Delsarte–Yudin bounds for 33 particles on the sphere S² with the soft-core repulsion 1/(1 + (r/1.5)³)

N = 33 classical particles lie on the unit sphere in ℝ³, and r is the chord between two. The energy E sums 1/(1 + (r/1.5)³) over all 528 pairs, and E₀ is its minimum. Particles may coincide.

Bounds, including those on the energy's second difference in N, are rounded outwards (lower ones down, upper ones up). Gaps and the slack on the trial come from the printed bounds, and shares of the slack are rounded so that they add up.

Write 1/(1 + (r/1.5)³) as f(t), with t = x·y = 1 − r²/2. The zonal polynomials of S² are P₁ = t, P₂ = (3t² − 1)/2, P₃ = (5t³ − 3t)/2, P₄ = (35t⁴ − 30t² + 3)/8, P₅ = (63t⁵ − 70t³ + 15t)/8, … By the addition theorem, each structure factor S_k = 1 + (2/33) Σ_pairs P_k(t) is a sum of squares. For h = Σ c_k P_k,
E = 544.5 c₀ − 16.5 h(1) + Σ_pairs (f − h) + 16.5 Σ_(k≥1) c_k S_k,
so E₀ ≥ 544.5 c₀ − 16.5 h(1) if h ≤ f and c₁, c₂, … ≥ 0. Numerically f = 0.589 + 0.371 P₁ + 0.0796 P₂ − 0.00945 P₃ − 0.0159 P₄ − 0.00828 P₅ − 0.00324 P₆ + … The negative P₃ term rules out h = f.

Linear programs find h, and interval arithmetic proves h ≤ f. The dual optimum (uncertified) gives a particle w partners at each contact point t, and its first negative S_k shows the least degree worth trying next.
degree | t (w) with w ≥ 0.01 | f(t) | lower bound | next S_k ≤ −0.002 (k ≤ 30) | seconds
1 | −0.031 (32) | 0.533 | 281.2 | S₂ = −15 | 0.07
2 | −1 (1.9), −0.245 (23.4), 1 (6.7) | 0.297, 0.462, 1 | 297.858 | S₅ = −2.2 | 0.02
5 | −0.895 (1.9), −0.263 (23.2), 1 (6.8) | 0.314, 0.457, 1 | 297.907 | – | 0.04

The best of 300 descents puts the particles on 4 sites, to within r = 0.02: 1 site holding 9 and 3 sites holding 8. Pairs of sites lie at t = −0.358 (×3), −0.307 (×3). Its S_k start 0.0048, 0.080, 18, 8.5, 0.14, 13. Its verified energy gives 297.907 ≤ E₀ ≤ 298.062. Random positions average 310.96, so the correlation energy (the amount that the upper bound saves) is 12.90. Relative to the correlation energy, the gap is 131% at degree 1, 1.6% at 2 and 1.2% at 5.

A short certificate is exactly
h = 0.57739 + 0.3501 P₁ + 0.0708 P₂ + 0.0017 P₅,
with h ≤ f proved on 18 subintervals. It has h(1) = 0.99999 against f(1) = 1, so E₀ ≥ 297.889. Its slack on the trial is 0.173. From unrounded values, the S_k supply 72.5% of that, including S₁ (16.2%), S₂ (54.0%) and S₅ (2.3%). The table shares out the rest, assigning the trial's pairs to the nearest local minimum of f − h.
t | P₁, P₂, P₅ | f | h | pairs | share of slack
−0.897 | −0.897, 0.707, 0.06 | 0.31352 | 0.31350 | 0 | 0%
−0.264 | −0.264, −0.395, −0.344 | 0.45642 | 0.45638 | 408 | 26.8%
1 | 1, 1, 1 | 1.00000 | 0.99999 | 120 | 0.7%

The same h gives E₀ ≥ 0.288695N² − 0.499995N for every N.
N | lower | trial's sites × occupancy | upper
31 | 261.936 | 3×8 + 1×7 | 262.097
32 | 279.6238 | 4×8 | 279.6661
33 | 297.889 | 1×9 + 3×8 | 298.062
34 | 316.731 | 2×8 + 1×7 + 1×6 + 1×5 | 317.527
35 | 336.151 | 3×9 + 1×8 | 336.324
With the best bounds for 33, this puts E₀(34) − 2E₀(33) + E₀(32) between 0.2 and 1.4.

Must particles come close? If all pairs have r ≥ r₀, h ≤ f is only needed there, and degree 30 gives E ≥ 297.920 for r₀ = 0.02, E ≥ 297.986 for r₀ = 0.05 and E ≥ 298.336 for r₀ = 0.1. The last exceeds the upper bound, so every ground state has a pair with r < 0.1.